Symmetry sectors of the Hubbard model on a tetrahedron

The bonds ⟨ij⟩ are 1–2, 1–3, 1–4, 2–3, 2–4, 3–4. N electrons hop with amplitude −t, and a doubly occupied site costs U. Enclose the lowest eigenvalue E₀, and find its symmetry, for
  (a) N = 6; t = −1; U = 8
  (b) N = 6; t = −1; U = −4
  (c) N = 6; t = 1; U = 6

The distance from E₀ to the levels of any other sector is rounded down.

(a) Label an empty site 0 and a full one 2, and order the creation operators by site, ↑ before ↓. A symmetry relabels them, and reordering gives a sign. Take Sᶻ = 0, which every multiplet has. Split the 16 states by their signs under the site swap (1 2)(3 4), the site swap (1 3)(2 4) and ↑ ↔ ↓. In a sector, the amplitudes of a few configurations fix the rest, and each row below gives Hψ at one of them. Sector (+ + +) is empty.

Sector (+ + −), on 2220, 22↑↓, 2↑2↓, 2↑↓2: [[24, 2, 2, 2], [2, 16, −2, −2], [2, −2, 16, −2], [2, −2, −2, 16]]. Its characteristic polynomial is x⁴ − 72x³ + 1896x² − 21600x + 89424 = (x − 18)²(x² − 36x + 276). The lowest root is 18 − 4√3 ≈ 11.0718.

Sector (+ − +), on 2↑2↓, 2↑↓2: [[16, −2], [−2, 16]]. Each diagonal entry, less the sizes of the rest of its row, gives the start of a Gershgorin disc: 14, 14. So no level is below 14.

Sector (+ − −), on 2220, 22↑↓: [[24, 2], [2, 16]]. Gershgorin's discs start at 22, 14. So no level is below 14.

Sector (− + +), on 22↑↓, 2↑↓2: [[16, 2], [2, 16]]. Gershgorin's discs start at 14, 14. So no level is below 14.

Sector (− + −), on 2220, 2↑2↓: [[24, 2], [2, 16]]. Gershgorin's discs start at 22, 14. So no level is below 14.

Sector (− − +), on 22↑↓, 2↑2↓: [[16, −2], [−2, 16]]. Gershgorin's discs start at 14, 14. So no level is below 14.

Sector (− − −), on 2220, 2↑↓2: [[24, −2], [−2, 16]]. Gershgorin's discs start at 22, 14. So no level is below 14.

So E₀ = 18 − 4√3 ≈ 11.0718, in sector (+ + −). Every level of the other sectors is at least 2.92 higher. Under ↑ ↔ ↓, total spin S has the sign (−1)^(N/2 − S), and only S = 0 and 1 occur. The spin is 0.

(b) Split the 16 states by their signs under the site swap (1 2)(3 4), the site swap (1 3)(2 4) and ↑ ↔ ↓. Sector (+ + +) is empty.

Sector (+ + −), on 2220, 22↑↓, 2↑2↓, 2↑↓2: [[−12, 2, 2, 2], [2, −8, −2, −2], [2, −2, −8, −2], [2, −2, −2, −8]]. Its polynomial is x⁴ + 36x³ + 456x² + 2448x + 4752 = (x + 6)²(x² + 24x + 132). The lowest root is −12 − 2√3 ≈ −15.4641.

Sector (+ − +), on 2↑2↓, 2↑↓2: [[−8, −2], [−2, −8]]. Gershgorin's discs start at −10, −10. So no level is below −10.

Sector (+ − −), on 2220, 22↑↓: [[−12, 2], [2, −8]]. Gershgorin's discs start at −14, −10. So no level is below −14.

Sector (− + +), on 22↑↓, 2↑↓2: [[−8, 2], [2, −8]]. Gershgorin's discs start at −10, −10. So no level is below −10.

Sector (− + −), on 2220, 2↑2↓: [[−12, 2], [2, −8]]. Gershgorin's discs start at −14, −10. So no level is below −14.

Sector (− − +), on 22↑↓, 2↑2↓: [[−8, −2], [−2, −8]]. Gershgorin's discs start at −10, −10. So no level is below −10.

Sector (− − −), on 2220, 2↑↓2: [[−12, −2], [−2, −8]]. Gershgorin's discs start at −14, −10. So no level is below −14.

So E₀ = −12 − 2√3 ≈ −15.4641, in sector (+ + −). Every level of the other sectors is at least 1.46 higher. The spin is 0.

(c) Split the 16 states by their signs under the site swap (1 2)(3 4), the site swap (1 3)(2 4) and ↑ ↔ ↓. Sector (+ + +) is empty.

Sector (+ + −), on 2220, 22↑↓, 2↑2↓, 2↑↓2: [[18, −2, −2, −2], [−2, 12, 2, 2], [−2, 2, 12, 2], [−2, 2, 2, 12]]. Its polynomial is x⁴ − 54x³ + 1056x² − 8920x + 27600 = (x − 10)²(x² − 34x + 276). The factor x² − 34x + 276 first vanishes at 17 − √13 ≈ 13.39. The lowest root is 10.

Sector (+ − +), on 2↑2↓, 2↑↓2: [[12, 2], [2, 12]]. Its polynomial is x² − 24x + 140 = (x − 14)(x − 10). The lowest root is 10.

Sector (+ − −), on 2220, 22↑↓: [[18, −2], [−2, 12]]. Its polynomial is x² − 30x + 212. The lowest root is 15 − √13 ≈ 11.3944.

Sector (− + +), on 22↑↓, 2↑↓2: [[12, −2], [−2, 12]]. Its polynomial is that of (+ − +).

Sector (− + −), on 2220, 2↑2↓: [[18, −2], [−2, 12]]. Its polynomial is that of (+ − −).

Sector (− − +), on 22↑↓, 2↑2↓: [[12, 2], [2, 12]]. Its polynomial is that of (+ − +).

Sector (− − −), on 2220, 2↑↓2: [[18, 2], [2, 12]]. Its polynomial is that of (+ − −).

So E₀ = 10, in sectors (+ + −), (+ − +), (− + +) and (− − +). Every level of the other sectors is at least 1.39 higher.